The equation of state of the t–J–V model on the cross-linked ladder

Spin-½ electrons move on an infinite one-dimensional lattice with sites A and B in each cell, and the operators c are projected so that no site is doubly occupied. Each cell's bonds, with the far end's cell offset in brackets, are of three types:
  α (legs): A–A(1), B–B(1), with t = −1, V = 0.5, J = 0.2
  β (rungs): A–B, with t = −0.5, V = 0.25, J = 0.05
  γ (diagonals): A–B(1), B–A(1), with t = 0.5, V = 0.25, J = 0.05
Each site has five bonds.

  H = Σ_bonds [−t T_ij + V n_i n_j + J(S_i·S_j − (1/4) n_i n_j)],

with T_ij = Σ_σ (c†_iσ c_jσ + h.c.), n_i = n_i↑ + n_i↓ and S_i the spin at i. Let e(n) be the ground-state energy per site at n electrons per site. What do bounds on it prove about the chemical potential, the charge gap at n = 1/2 and phase separation?

Bounds are rounded outwards (lower ones down, upper ones up), the lines' intercepts down and trial values Φ up. Percentages come from the printed numbers.

Lower bounds come from Anderson's argument. In a symmetry-averaged state equivalent terms have equal means, so one cell of H − μ Σ n_i has the same mean as any cluster operator h with the same total coefficient for each type of term. That mean is at least the lowest level of h over all particle numbers. All sites are equivalent. The coefficients are optimized on the sites A0 B0 A1 B1 A2, and then on A0 B0 A1 B1 A2 B2 A3 B3 A4 B4, there with T_ij and S_i·S_j allowed on further pairs, in 5 s a point. Sites are named by position, so B1 is site B of cell 1. Upper bounds are from matrix-product states of bond dimension up to 56. The gap between the two is given relative to the energy that the upper bound gains over uncorrelated sites, filled at random.

At n = 1/2, with sites numbered from 1 as listed, the coefficients on five sites, at μ = 1.6, round to
  h = 0.83 T_13 + 0.24 T_24 + 0.93 T_35 + 0.11 T_12 + 0.39 T_34 − 0.22 T_14 − 0.64 T_23 − 0.14 T_45 − 0.09 S_1·S_3 − 0.06 S_2·S_4 + 0.55 S_3·S_5 + 0.02 S_1·S_2 + 0.03 S_3·S_4 − 0.06 S_1·S_4 + 0.2 S_2·S_3 − 0.04 S_4·S_5 + 0.49 n_1 n_3 − 0.01 n_2 n_4 + 0.42 n_3 n_5 + 0.03 n_1 n_2 + 0.2075 n_3 n_4 − 0.1 n_1 n_4 + 0.35 n_2 n_3 + 0.225 n_4 n_5 − 0.6 n_1 − 0.54 n_2 − 0.98 n_3 − 0.67 n_4 − 0.41 n_5.
With 0, 1, 2, … electrons the lowest levels are about 0.00, −2.35, −3.351, −3.357, −3.356, −2.05. The proved minimum gives e ≥ [−3.3568 + 1.6]/2 ≥ −0.879. A separate certificate, not shown, has less rounded coefficients, and its own minimum over all particle numbers gives −0.876.

The table's other lower bounds, including all those on 10 sites, come from separate certificates that are not shown. Unless stated otherwise, what follows uses the better lower bound in each row. Each certificate holds at every density, as a line of slope μ below e(n).
n | lower bound, 5 sites | lower bound, 10 sites | upper bound | uncorrelated sites | gap | the better bound's line
1/6 | −0.584 | −0.537 | −0.512 | 0.022 | 4.7% | −0.092 − 2.675n
1/4 | −0.781 | −0.704 | −0.671 | 0.050 | 4.6% | −0.349 − 1.422n
1/3 | −0.908 | −0.790 | −0.751 | 0.090 | 4.6% | −0.586 − 0.612n
3/8 | −0.965 | −0.809 | −0.762 | 0.113 | 5.4% | −0.694 − 0.309n
1/2 | −0.876 | −0.726 | −0.685 | 0.202 | 4.6% | −1.353 + 1.254n
2/3 | −0.510 | −0.394 | −0.354 | 0.358 | 5.6% | −2.161 + 2.65n
3/4 | −0.248 | −0.159 | −0.123 | 0.454 | 6.2% | −2.386 + 2.969n
5/6 | 0.042 | 0.107 | 0.136 | 0.560 | 6.8% | −2.787 + 3.472n
7/8 | 0.206 | 0.253 | 0.276 | 0.617 | 6.7% | −2.817 + 3.508n
Exactly, e(0) = 0.

Since e is convex, its slopes on either side of n lie between those of any chords to a lower and a higher density. The best chords give:
  n = 1/6: μ ≥ (−0.537 − 0)/(1/6) ≥ −3.23 and μ ≤ (−0.671 + 0.537)/(1/12) ≤ −1.60
  n = 1/4: μ ≥ (−0.704 + 0.512)/(1/12) ≥ −2.31 and μ ≤ (−0.751 + 0.704)/(1/12) ≤ −0.56
  n = 1/3: μ ≥ (−0.790 + 0.671)/(1/12) ≥ −1.43 and μ ≤ (−0.685 + 0.790)/(1/6) ≤ 0.63
  n = 3/8: μ ≥ (−0.809 + 0.671)/0.125 ≥ −1.11 and μ ≤ (−0.685 + 0.809)/0.125 ≤ 1.00
  n = 1/2: μ ≥ (−0.726 + 0.762)/0.125 ≥ 0.28 and μ ≤ (−0.354 + 0.726)/(1/6) ≤ 2.24
  n = 2/3: μ ≥ (−0.394 + 0.685)/(1/6) ≥ 1.74 and μ ≤ (0.136 + 0.394)/(1/6) ≤ 3.18
  n = 3/4: μ ≥ (−0.159 + 0.354)/(1/12) ≥ 2.34 and μ ≤ (0.276 + 0.159)/0.125 ≤ 3.48
  n = 5/6: μ ≥ (0.107 + 0.354)/(1/6) ≥ 2.76 and μ ≤ (0.276 − 0.107)/(1/24) ≤ 4.06
  n = 7/8: μ ≥ (0.253 + 0.123)/0.125 ≥ 3.00
The charge gap at n = 1/2, the jump of the slope, is at most 2.24 − 0.28 = 1.96. Chords cannot show that it is positive.

If two densities coexist, e is linear between them. That rules out these pairs, and any that enclose them:
  0 and 1/4: mixed with weights 1/3 and 2/3, they have energy at least −0.470, but e(1/6) ≤ −0.512;
  1/6 and 1/3: mixed with weights 1/2 and 1/2, they have energy at least −0.664, but e(1/4) ≤ −0.671;
  1/4 and 1/2: mixed with weights 1/2 and 1/2, they have energy at least −0.715, but e(3/8) ≤ −0.762;
  3/8 and 2/3: mixed with weights 4/7 and 3/7, they have energy at least −0.632, but e(1/2) ≤ −0.685;
  1/2 and 3/4: mixed with weights 1/3 and 2/3, they have energy at least −0.348, but e(2/3) ≤ −0.354.

At a given μ the density minimizes e − μn. A line a + sn and a trial value Φ of e − μn then require a + (s − μ)n ≤ Φ.
  At μ = −1.5 the state with n = 1/4 reaches −0.296, so n ≥ (−0.296 + 0.092)/(−2.675 + 1.5) ≥ 0.17 and n ≤ (−0.296 + 0.586)/(−0.612 + 1.5) ≤ 0.33.
  At μ = 0 the state with n = 3/8 reaches −0.762, so n ≥ (−0.762 + 0.349)/(−1.422) ≥ 0.29 and n ≤ (−0.762 + 1.353)/1.254 ≤ 0.48.
  At μ = 1 the state with n = 1/2 reaches −1.185, so n ≥ (−1.185 + 0.694)/(−0.309 − 1) ≥ 0.37 and n ≤ (−1.185 + 2.161)/(2.65 − 1) ≤ 0.60.
  At μ = 2.5 the state with n = 2/3 reaches −2.020, so n ≥ (−2.020 + 1.353)/(1.254 − 2.5) ≥ 0.53 and n ≤ (−2.020 + 2.386)/(2.969 − 2.5) ≤ 0.79.